Casimir bounds for Cr₆Mn₄ as a three-armed dendrimer

Sites 1, 2, 3, 4 are Mn²⁺ (s = 5/2); sites 5…10 are Cr³⁺ (s = 3/2). H = Σ J Sᵢ·Sⱼ over 9 bonds (model values, cm⁻¹):
J = 8 on 2–5, 2–6, 3–7, 3–8, 4–9, 4–10
J = 1 on 1–2, 1–3, 1–4
Bound E₀, the lowest of its 5,308,416 energies, by splitting H into solvable pieces.

Bounds are rounded outwards (lower ones down, upper ones up). Gaps, the slack and its shares come from the printed numbers.

If H is a sum of pieces, E₀ is at least the sum of their lowest eigenvalues. S(A) sums the spins on the sites A, so S(A)² = Σ s(s+1) + 2Σ Sᵢ·Sⱼ. Two such spins of sizes a and b, coupled to c (written a ⊗ b → c), have S(A)·S(B) = [c(c+1) − a(a+1) − b(b+1)]/2. Images are under the 48 symmetries generated by (9 10), (7 8), (3 4)(7 9)(8 10), (5 6) and (2 3)(5 7)(6 8).

Minimizing each bond, E₀ ≥ −3×(5/2)×(5/2 + 1) − 6×8×(3/2)×(5/2 + 1) = −278.25. That would need S₁·S(2,3,4) = −3×8.75 = −26.25, below its minimum −21.25.

A star is a site with some of its neighbours. A linear program shares the couplings among stars:
  S₂·S(1,5,6) ≥ −(5/2)×(11/2 + 1) = −16.25; likewise S₃·S(1,7,8) and S₄·S(1,9,10)
  7 S₂·S(5,6) ≥ −7×(5/2)×(3 + 1) = −70; likewise S₃·S(7,8) and S₄·S(9,10)
Pairs in several pieces get their full J: 7 + 1 = 8 on 2–5 (and pairs equivalent by symmetry). So E₀ ≥ −3×16.25 − 3×70 = −258.75.

Any state's mean energy bounds E₀ from above. A collinear state with 2, 3, 4 down satisfies every bond and gives −6×30 − 3×6.25 = −198.75. In a coupled state Sᵢ acts as gᵢS(A) (projection theorem), with g = 1 at first. Joining A to B adds the energy K times the product S(A)·S(B), where K = Σ J gᵢgⱼ over the bonds between them:
  Align S(5,6) to 3: g = 1/2.
  Align S(7,8) to 3: g = 1/2.
  Align S(9,10) to 3: g = 1/2.
  S₄ with S(9,10), 5/2 ⊗ 3 → 1/2: product (0.75 − 8.75 − 12)/2 = −10, K = 2×8×(1/2) = 8, energy −80; g scales by (8.75 − 10)/0.75 = −5/3 and 8/3.
  S₂ with S(5,6), 5/2 ⊗ 3 → 1/2: product (0.75 − 8.75 − 12)/2 = −10, K = 2×8×(1/2) = 8, energy −80; g scales by (8.75 − 10)/0.75 = −5/3 and 8/3.
  S(2,5,6) with S(4,9,10), 1/2 ⊗ 1/2 → 1: product (2 − 0.75 − 0.75)/2 = 0.25, K = 0, energy 0; g scales by 1/2 and 1/2.
  S₃ with S(7,8), 5/2 ⊗ 3 → 1/2: product (0.75 − 8.75 − 12)/2 = −10, K = 2×8×(1/2) = 8, energy −80; g scales by (8.75 − 10)/0.75 = −5/3 and 8/3.
  S(2,4,5,6,9,10) with S(3,7,8), 1 ⊗ 1/2 → 3/2: product (3.75 − 2 − 0.75)/2 = 0.5, K = 0, energy 0; g scales by (2 + 0.5)/3.75 = 2/3 and 1/3.
  S₁ with S(2…10), 5/2 ⊗ 3/2 → 4: product (20 − 8.75 − 3.75)/2 = 3.75, K = 3×1×(−5/9) = −5/3, energy −6.25.
So E₀ ≤ −3×80 − 6.25 = −246.25, with S = 4.

method | certified E₀ | relative gap to −250.53
9 bonds | ≥ −278.25 | 11%
+ 16 stars | ≥ −258.75 | 3.3%
+ mixtures of S(A)², S(B)², S(A)·S(B) (0.3 s) | ≥ −258.75 | 3.3%
SDP, ⟨O†O⟩ ≥ 0 for O linear in the spins (7 moments, <0.1 s) | ≥ −301.21 | 20%
SDP, O quadratic (86 moments, 0.2 s) | ≥ −250.88 | 0.14%
collinear | ≤ −198.75 | 21%
coupled | ≤ −246.25 | 1.7%
matrix-product state (67 multiplets kept, S = 4, 2 s) | ≤ −250.53 | 0

Uncertified ⟨Sᵢ·Sⱼ⟩, averaged over images, in the matrix-product state (coupled state in brackets): −4.56 (−2.08) on 1–2, −4.93 (−5.00) on 2–5. The last split's slack, −250.53 + 258.75 = 8.22, divides among its pieces by how far their means in that state (from unrounded correlations) exceed their minima:
piece | mean | minimum | share with images
S₂·S(1,5,6) | −14.43 | −16.25 | 66%
7 S₂·S(5,6) | −69.08 | −70 | 34%